The Neumann gap of a polyomino of 13 squares

· · · · A ·
· B · · C ·
D E F G H I
· J · K · ·
· L · M · ·

With ∂ψ/∂n = 0 on the boundary of these 13 unit squares, the continuum −∇² has λ₁ = 0. Bound λ₂. Where does the comparison with a graph lose?

Bounds are rounded outwards (lower ones down, upper ones up). Widths come from the printed bounds.

Let m be the mean of ψ on a square. Over adjacent pairs, Σ(m − m′)² ≤ ∫|∇ψ|², and the variance within the squares is at most ∫|∇ψ|²/π². Adding the variances between and within them gives 1/λ₂ ≤ 1/a + 1/π², where a is the gap of the squares' graph Laplacian.

The graph is a tree. Join every pair of squares by its path. By Cauchy–Schwarz, 13/a is at most the largest total length of the paths through one link.

link | smaller side | sizes | each side's summed distances to it | total length
FG | BDEFJL | 6, 7 | 10, 11 | 6×7 + 7×10 + 6×11 = 178
EF | BDEJL | 5, 8 | 5, 18 | 5×8 + 8×5 + 5×18 = 170
GH | ACHI | 4, 9 | 4, 19 | 4×9 + 9×4 + 4×19 = 148
CH | AC | 2, 11 | 1, 29 | 2×11 + 11×1 + 2×29 = 91
EJ | JL | 2, 11 | 1, 28 | 2×11 + 11×1 + 2×28 = 89
GK | KM | 2, 11 | 1, 24 | 2×11 + 11×1 + 2×24 = 81
AC | A | 1, 12 | 0, 40 | 12 + 40 = 52
JL | L | 1, 12 | 0, 39 | 12 + 39 = 51
KM | M | 1, 12 | 0, 35 | 12 + 35 = 47
HI | I | 1, 12 | 0, 31 | 12 + 31 = 43
BE | B | 1, 12 | 0, 30 | 12 + 30 = 42
DE | D | 1, 12 | 0, 30 | 12 + 30 = 42

So a ≥ 13/178 and λ₂ ≥ 0.0724. The Laplacian has the diagonal (1, 1, 2, 1, 4, 2, 3, 3, 1, 2, 2, 1, 1). With 0.114 taken off it, the pivots are 0.886, 0.886, 0.757, 0.886, 1.63, 1.27, 2.10, 1.09, −0.032, 2.21, 4.22, 0.117, 0.0058. Only I's is negative, so a > 0.114 and λ₂ ≥ 0.112. From above, try a bilinear ψ with these corner values:

  ·   ·   ·   · −23 −23   ·
  ·  16  17   · −21 −21   ·
 20  17  13   0 −14 −18 −19
 19  19  14  −3 −10 −17 −19
  ·  21  21  −9  −8   ·   ·
  ·  23  23  −9  −9   ·   ·

Summed from A to M, ∫|∇ψ|² = (24 + 52 + 190 + 24 + 136 + 1372 + 712 + 228 + 16 + 184 + 142 + 24 + 4)/6 = 518, ∫ψ² = (17436 + 8950 + 12412 + 12666 + 8998 + 1978 + 1984 + 7944 + 11998 + 12742 + 2080 + 17436 + 2758)/36 = 19897/6 and ∫ψ = 1/2. Without its mean, ψ gives λ₂ ≤ 0.157. On triangles of diameter h, Crouzeix–Raviart elements with Liu's correction, and conforming linear ones, give these lower and upper bounds:

h | edges | lower | upper | width/upper | time
1 | 92 | 0.122 | 0.160 | 24% | 6 ms
1/2 | 340 | 0.132 | 0.148 | 11% | 10 ms
1/4 | 1304 | 0.1365 | 0.1426 | 4.3% | 30 ms
1/8 | 5104 | 0.1382 | 0.1407 | 1.8% | 0.2 s (also bounding λ₃ to λ₆)

Test each step on an accurate normalized trial state, of energy 0.1395 (uncertified). Its Σ(m − m′)² is 0.115, which is 82% of that energy. Its means carry 99.0% of the norm, and their Rayleigh quotient on the graph is 0.116, against a ≈ 0.114. The largest jumps in m are 0.21 at FG, 0.18 at EF, 0.14 at GH and 0.067 at CH.